The one-dimensional soft-Coulomb model of He₂

Four electrons on a continuous line repel by w(r) = 1/√(r² + 0.25), in atomic units. Fixed nuclei of charges 2 and 2 at x = −0.5 and 0.5 attract each with v(x) = −2/√((x + 0.5)² + 0.25) − 2/√((x − 0.5)² + 0.25). E is the lowest singlet. Nuclear repulsion is not included.

Bounds, including those on v, orbital energies and Onsager's cost, are rounded outwards (lower ones down, upper ones up). Gaps and the percentage recovered come from the printed numbers.

Cutting the line at ±10 with Neumann conditions can only lower E, and v ≥ −0.401 outside. With one, two, three or four electrons out there, their repulsion dropped and the rest bounded as below, the energy is at least −10.269 − 0.401 = −10.670, −8.746 − 2 × 0.401 = −9.548, −5.032 − 3 × 0.401 = −6.235 or −4 × 0.401 = −1.604. So a lower bound for |x| < 10 holds on the whole line, up to −10.670.

At the nuclei, v(0.5) = −2/√1.25 − 4 = −5.789. Inside the cuts, orbitals 1 to 5 have energies of at least −5.032, −3.331, −1.922, −1.283, −0.884. Dropping w gives E ≥ −2 × 5.032 − 2 × 3.331 = −16.726.

Onsager: w is positive definite, so the four electrons with countercharges 1.4 and 1.4 at −0.5 and 0.5 have energy ≥ 0, self-terms included. In place of their repulsion, v becomes −0.6/√((x + 0.5)² + 0.25) − 0.6/√((x − 0.5)² + 0.25), at a cost of ½(4 + 1.4² + 1.4²)w(0) + 1.96w(1) ≤ 9.674. The new levels inside the cuts give E ≥ −2 × 1.310 − 2 × 0.549 − 9.674 = −13.392, recovering 57% of w's effect (about 5.86).

A preliminary trial state gives E ≤ −10.85. Bazley's inequality w ≥ P[P(w + c)⁻¹P]⁻¹P − c holds for any projection P and shift c > 0. If P keeps the orbital products with energy under the cutoff −10.85 + 6c, all others stay at or above −10.85, and a finite matrix gives the bound. Projected singly, the pairs in the orbitals (1,1,2,2), even or odd under exchange, would trade means for harmonic means:
pair | number | ⟨w⟩ | 1/⟨1/(w + 0.02)⟩ − 0.02
(1,1) even | 1 | 1.371 | 1.195
(1,2) odd | 3 | 1.095 − 0.255 ≈ 0.840 | 0.737
(1,2) even | 1 | 1.095 + 0.255 ≈ 1.350 | 1.153
(2,2) even | 1 | 1.055 | 0.779
First order is about −16.726 + 1.371 + 3 × 0.840 + 1.350 + 1.055 ≈ −10.430. The cutoff −10.73 keeps 81 singlets and gives −11.017. The best trial state's main configurations in the first eight orbitals have these uncertified weights.
orbitals | energy | in that matrix's lowest state | in the best trial state
(1,1,2,2) | −2 × 5.032 − 2 × 3.331 = −16.726 | 0.7791 | 0.7424
(1,1,2,4) | −2 × 5.032 − 3.331 − 1.283 = −14.678 | 0.1753 | 0.2028
(1,2,2,3) | −5.032 − 2 × 3.331 − 1.922 = −13.616 | 0.0276 | 0.0298
(1,1,3,3) | −2 × 5.032 − 2 × 1.922 = −13.908 | 0.0134 | 0.0158
(1,1,4,4) | −2 × 5.032 − 2 × 1.283 = −12.630 | 0.0019 | 0.0035
(1,2,3,4) | −5.032 − 3.331 − 1.922 − 1.283 = −11.568 | 0.0009 | 0.0017
(1,2,2,5) | −5.032 − 2 × 3.331 − 0.884 = −12.578 | 0.0003 | 0.0003
all others | – | 0.0015 | 0.0037

Rayleigh–Ritz with walls at ±10 gives upper bounds, and gaps are relative to w's effect, 5.86.
c | cutoff | Neumann states | lower | upper | gap | time
0.02 | −10.73 | 81 | −11.02 | −10.85 | 2.9% | 0.23 s
0.3 | −9.05 | 220 | −10.938 | −10.866 | 1.2% | 0.42 s
0.7 | −6.65 | 732 | −10.903 | −10.871 | 0.55% | 1.2 s
At the fixed cutoff −9.05, c = 0.015 gives −10.964, c = 0.15 gives −10.949, c = 0.3 gives −10.938 and c = 0.33 gives only the omitted states' −9.05 − 6 × 0.33 = −11.03. Altogether −10.903 ≤ E ≤ −10.871.

Moving the two nuclei gives:
distance | nuclear repulsion | that plus E
0.5 | 4w(0.5) = 5.6569 | [−5.953, −5.918]
1 | 4w(1) = 3.5777 | [−7.326, −7.293]
1.5 | 4w(1.5) = 2.5298 | [−7.805, −7.762]
2.5 | 4w(2.5) = 1.5689 | [−8.056, −8.016]
The total falls at each step outwards.